Proving Temple's hypothesis for ¹A₁, ³B₂ and ¹B₂ in He₂H³⁺ (isosceles triangle with apex angle 150°, R = 1.25 bohr)

Two electrons move in the continuum around fixed nuclei: He(1) and He(2) are each a distance R from H, at an angle of 150°, where R = 1.25. In atomic units Ĥ = h₁ + h₂ + 1/r₁₂, with h = −∇²/2 − 2/r_He(1) − 1/r_H − 2/r_He(2). Energies omit the nuclear repulsion, 2·2/1.25 + 4/2.415 ≈ 4.856. The point group is C2v, with He(1) at (0, 1.21, −0.06), H at (0, 0, 0.26) and He(2) at (0, −1.21, −0.06). In each of the sectors ¹A₁ (totally symmetric), ³B₂ (transforming like y) and ¹B₂, the levels are E₀ ≤ E₁ ≤ …, with each multiplet counted once. How much repulsion must a bound on E₁ keep for Temple's inequality to bound E₀?

Bounds are rounded outwards (lower ones and ρ down, upper ones up). Gaps and widths come from the printed numbers, and the gaps are rounded up.

For a normalized ψ of K symmetrized correlated Gaussians, λ = ⟨Ĥ⟩ is an upper bound and r = (Ĥ − λ)ψ is the residual. If λ < ρ ≤ E₁, then (Ĥ − E₀)(Ĥ − ρ) ≥ 0, which gives Temple's E₀ ≥ λ − ‖r‖²/(ρ − λ). Even with half its kinetic energy, h is certified to stay above −6.3. So with T the electrons' kinetic energy and any s > 0, Ĥ + c ≥ (T + s)/2 for c = 12.6 + s/2. Dividing the product by Ĥ + c discounts the residual's short wavelengths, and gives the weighted bound E₀ ≥ λ − μ(ρ + c)/(ρ − λ) for a certified μ ≥ 2⟨r|(T + s)⁻¹|r⟩. Both norms are rounded up far enough to cover the rounding of λ.

The states of h below −0.95 are counted by the eigenvalues above 1 of its Birman–Schwinger kernel. Expanding that in 1518 Sturmians, with a bound on the rest, shows that eigenvalue number 15 is at most 0.976, so there are only 14: 7×a₁ + 3×b₂ + 3×b₁ + a₂. Gaussian orbitals |i⟩ approximate those, and 3×b₂ + 6×a₁ + 3×b₁ + a₂ more, marked °, allow for correlation. Bounds on their residuals prove h ≥ Σ eᵢ|i⟩⟨i| − 0.95(1 − P), where P projects on all 27. These are the main ones used below, with their radius about the centre of charge, their mean inverse distance from each kind of centre (which shows where they sit) and their e:

orbital | √⟨r²⟩ | ⟨1/r_He(1)⟩ | ⟨1/r_H⟩ | e
1a₁ | 1.20 | 1.12 | 1.13 | −3.924
1b₂ | 1.41 | 1.30 | 0.80 | −3.504
2a₁ | 1.50 | 0.88 | 1.18 | −2.225
3a₁ | 1.8 | 0.63 | 0.69 | −1.913
4a₁ | 2.5 | 0.49 | 0.52 | −1.552
2b₂ | 2.3 | 0.53 | 0.52 | −1.400
3b₂ | 3.0 | 0.48 | 0.42 | −1.340
6a₁ | 3.5 | 0.37 | 0.45 | −1.049
4b₂° | 1.5 | 1.02 | 0.88 | −0.797
6b₂° | 2.6 | 1.01 | 0.58 | −0.490

Without repulsion a configuration has its bare energy, the sum of its e. A state with an electron outside P is only known to lie above −3.924 − 0.95 = −4.874, a ceiling on every bound from these orbitals. Bazley's projection restores part of the repulsion: by Cauchy–Schwarz, 1/r₁₂ is at least the operator that is (Q r₁₂ Q)⁻¹ on a set Q of configurations and 0 elsewhere, so that replacement lowers every level. A bound is set either by an eigenvalue of the matrix inside Q or by something left outside. Q starts from the lowest two configurations. Each later step adds the lowest one outside if that holds the bound down, and otherwise the one that gains most at that step. The first few give a certificate: with their bare energies D on a diagonal and a rounded matrix M ≥ Q r₁₂ Q, completing squares in D + M⁻¹ − x leaves as many negative ones as there are eigenvalues below x. That is done with the exact M⁻¹ and shown rounded, without terms under 0.0005, and rounding M and x can leave it a little below the table's row for the same configurations. The conclusions use each table's last row, and not these short certificates. Each table also shows how far below λ the two bounds on E₀ fall with that ρ, rounded up.

¹A₁ has 13·14/2 (a₁⊗a₁) + 6·7/2 (b₂⊗b₂) + 6·7/2 (b₁⊗b₁) + 2·3/2 (a₂⊗a₂) = 136 configurations. With K = 256 (42 s), λ = −7.1102449, ‖r‖² = 0.0742, s = 2, c = 13.6 and μ = 1.45×10⁻⁶.

added to Q | its bare energy | ρ set by | ρ | ρ − λ | Temple gap | weighted gap
nothing |  | (1b₂)² | −7.008 | 0.1022449 | 0.726 | 0.0000935
(1a₁)² | −3.924 − 3.924 = −7.848 | (1b₂)² | −7.008 | 0.1022449 | 0.726 | 0.0000935
(1b₂)² | −3.504 − 3.504 = −7.008 | Q's matrix | −6.294 | 0.8162449 | 0.0910 | 0.0000130
(2a₁)² | −2.225 − 2.225 = −4.450 | Q's matrix | −6.275 | 0.8352449 | 0.0889 | 0.0000128
1b₂ 3b₂ | −3.504 − 1.340 = −4.844 | Q's matrix | −6.264 | 0.8462449 | 0.0877 | 0.0000126
1b₂ 6b₂° | −3.504 − 0.490 = −3.994 | Q's matrix | −6.250 | 0.8602449 | 0.0863 | 0.0000124
1a₁ 4a₁ | −3.924 − 1.552 = −5.476 | Q's matrix | −6.244 | 0.8662449 | 0.0857 | 0.0000124
all 136 |  | Q's matrix | −6.182 | 0.9282449 | 0.0800 | 0.0000116

Dropping the repulsion already gives ρ > λ. For the first three, with x = −6.276:

rows of M | rows of M⁻¹, to four decimals | diagonal of D + M⁻¹ − x
1.527  −0.554  −0.097 | 0.7492  0.2475  0.0708 | −0.8228
−0.554  1.747  −0.245 | 0.2475  0.6648  0.0993 | −0.0672
−0.097  −0.245  1.882 | 0.0708  0.0993  0.5479 | 2.3739

The quadratic form is about 2.374(v₃ + 0.030v₁ + 0.042v₂)² − 0.825(v₁ − 0.296v₂)² + 0.0012v₂². Outside Q nothing is below 1a₁ 2a₁ at −6.149, so E₁ ≥ −6.276, against the table's −6.275.

³B₂ has 13·6 (a₁⊗b₂) + 6·2 (b₁⊗a₂) = 90 configurations. With K = 256 (37 s), λ = −6.93505479, ‖r‖² = 0.0638, s = 2, c = 13.6 and μ = 9.06×10⁻⁷.

added to Q | its bare energy | ρ set by | ρ | ρ − λ | Temple gap | weighted gap
nothing |  | 1b₂ 2a₁ | −5.729 | 1.20605479 | 0.0529 | 0.00000592
1a₁ 1b₂ | −3.924 − 3.504 = −7.428 | 1b₂ 2a₁ | −5.729 | 1.20605479 | 0.0529 | 0.00000592
1b₂ 2a₁ | −3.504 − 2.225 = −5.729 | 1b₂ 3a₁ | −5.417 | 1.51805479 | 0.0421 | 0.00000489
1b₂ 3a₁ | −3.504 − 1.913 = −5.417 | 1a₁ 2b₂ | −5.324 | 1.61105479 | 0.0397 | 0.00000466
1a₁ 2b₂ | −3.924 − 1.400 = −5.324 | 1a₁ 3b₂ | −5.264 | 1.67105479 | 0.0382 | 0.00000452
1a₁ 3b₂ | −3.924 − 1.340 = −5.264 | Q's matrix | −5.224 | 1.71105479 | 0.0373 | 0.00000444
2a₁ 4b₂° | −2.225 − 0.797 = −3.022 | Q's matrix | −5.215 | 1.72005479 | 0.0371 | 0.00000442
all 90 |  | Q's matrix | −5.172 | 1.76305479 | 0.0362 | 0.00000434

Dropping the repulsion already gives ρ > λ. For the first three, with x = −5.228:

rows of M | rows of M⁻¹, to four decimals | diagonal of D + M⁻¹ − x
2.22  −0.46  −0.22 | 0.4765  0.1032  0.0469 | −1.7235
−0.46  2.11  0.03 | 0.1032  0.4964  0.0036 | −0.0046
−0.22  0.03  2.17 | 0.0469  0.0036  0.4655 | 0.2765

The quadratic form is about −1.724(v₁ − 0.060v₂ − 0.027v₃)² + 0.278(v₃ + 0.023v₂)² + 0.0014v₂². Outside Q nothing is below 1a₁ 2b₂ at −5.324, so E₁ ≥ −5.324.

¹B₂ has 13·6 (a₁⊗b₂) + 6·2 (b₁⊗a₂) = 90 configurations. With K = 256 (38 s), λ = −6.3339519, ‖r‖² = 0.0603, s = 2, c = 13.6 and μ = 2.68×10⁻⁶.

added to Q | its bare energy | ρ set by | ρ | ρ − λ | Temple gap | weighted gap
nothing |  | 1b₂ 2a₁ | −5.729 | 0.6049519 | 0.0997 | 0.0000349
1a₁ 1b₂ | −3.924 − 3.504 = −7.428 | 1b₂ 2a₁ | −5.729 | 0.6049519 | 0.0997 | 0.0000349
1b₂ 2a₁ | −3.504 − 2.225 = −5.729 | 1b₂ 3a₁ | −5.417 | 0.9169519 | 0.0658 | 0.0000240
1b₂ 3a₁ | −3.504 − 1.913 = −5.417 | 1a₁ 2b₂ | −5.324 | 1.0099519 | 0.0598 | 0.0000220
1a₁ 2b₂ | −3.924 − 1.400 = −5.324 | 1a₁ 3b₂ | −5.264 | 1.0699519 | 0.0564 | 0.0000209
1a₁ 3b₂ | −3.924 − 1.340 = −5.264 | Q's matrix | −5.103 | 1.2309519 | 0.0490 | 0.0000185
1b₂ 6a₁ | −3.504 − 1.049 = −4.553 | Q's matrix | −5.094 | 1.2399519 | 0.0487 | 0.0000184
all 90 |  | Q's matrix | −5.058 | 1.2759519 | 0.0473 | 0.0000180

Dropping the repulsion already gives ρ > λ. For the first three, with x = −5.088:

rows of M | rows of M⁻¹, to four decimals | diagonal of D + M⁻¹ − x
1.104  −0.247  −0.082 | 0.9429  0.1494  0.0495 | −1.3971
−0.247  1.612  −0.161 | 0.1494  0.6489  0.0570 | 0.0079
−0.082  −0.161  2.048 | 0.0495  0.0570  0.4947 | 0.1657

The quadratic form is about −1.397(v₁ − 0.107v₂ − 0.035v₃)² + 0.167(v₃ + 0.372v₂)² + 0.0008v₂². Outside Q nothing is below 1a₁ 2b₂ at −5.324, so E₁ ≥ −5.324.

Below, E₀ is enclosed by λ and the smallest gap. Separate Ritz calculations bound E₁ from above. The width of E₀'s enclosure is given relative to the ionization energy (the ion's ground energy, from a separate trial function, less this level's upper bound: −3.923 + 7.110 = 3.187 for ¹A₁, −3.923 + 6.935 = 3.012 for ³B₂, −3.923 + 6.333 = 2.410 for ¹B₂).

sector | leading configurations of E₀ → E₁ (uncertified) | E₀ | width | E₁ | E₁ − E₀
¹A₁ | (1a₁)² (87%) → (1b₂)² (79%) | [−7.1102565, −7.1102449] | 0.00036% | [−6.182, −6.127] | [0.928, 0.984]
³B₂ | 1a₁ 1b₂ (99%) → 1b₂ 2a₁ (96%) | [−6.93505913, −6.93505479] | 0.00014% | [−5.172, −5.155] | [1.763, 1.781]
¹B₂ | 1a₁ 1b₂ (94%) → 1b₂ 2a₁ (41%) | [−6.3339699, −6.3339519] | 0.00075% | [−5.058, −5.036] | [1.275, 1.298]

The second Ritz value of ψ's Gaussians, −5.147 in ³B₂ and −4.950 in ¹B₂, is above E₁ and would be a false ρ. The lowest triplet is ³B₂, as the same methods give ³A₁ ≥ −5.554, ³B₁ ≥ −5.350 and ³A₂ ≥ −4.976.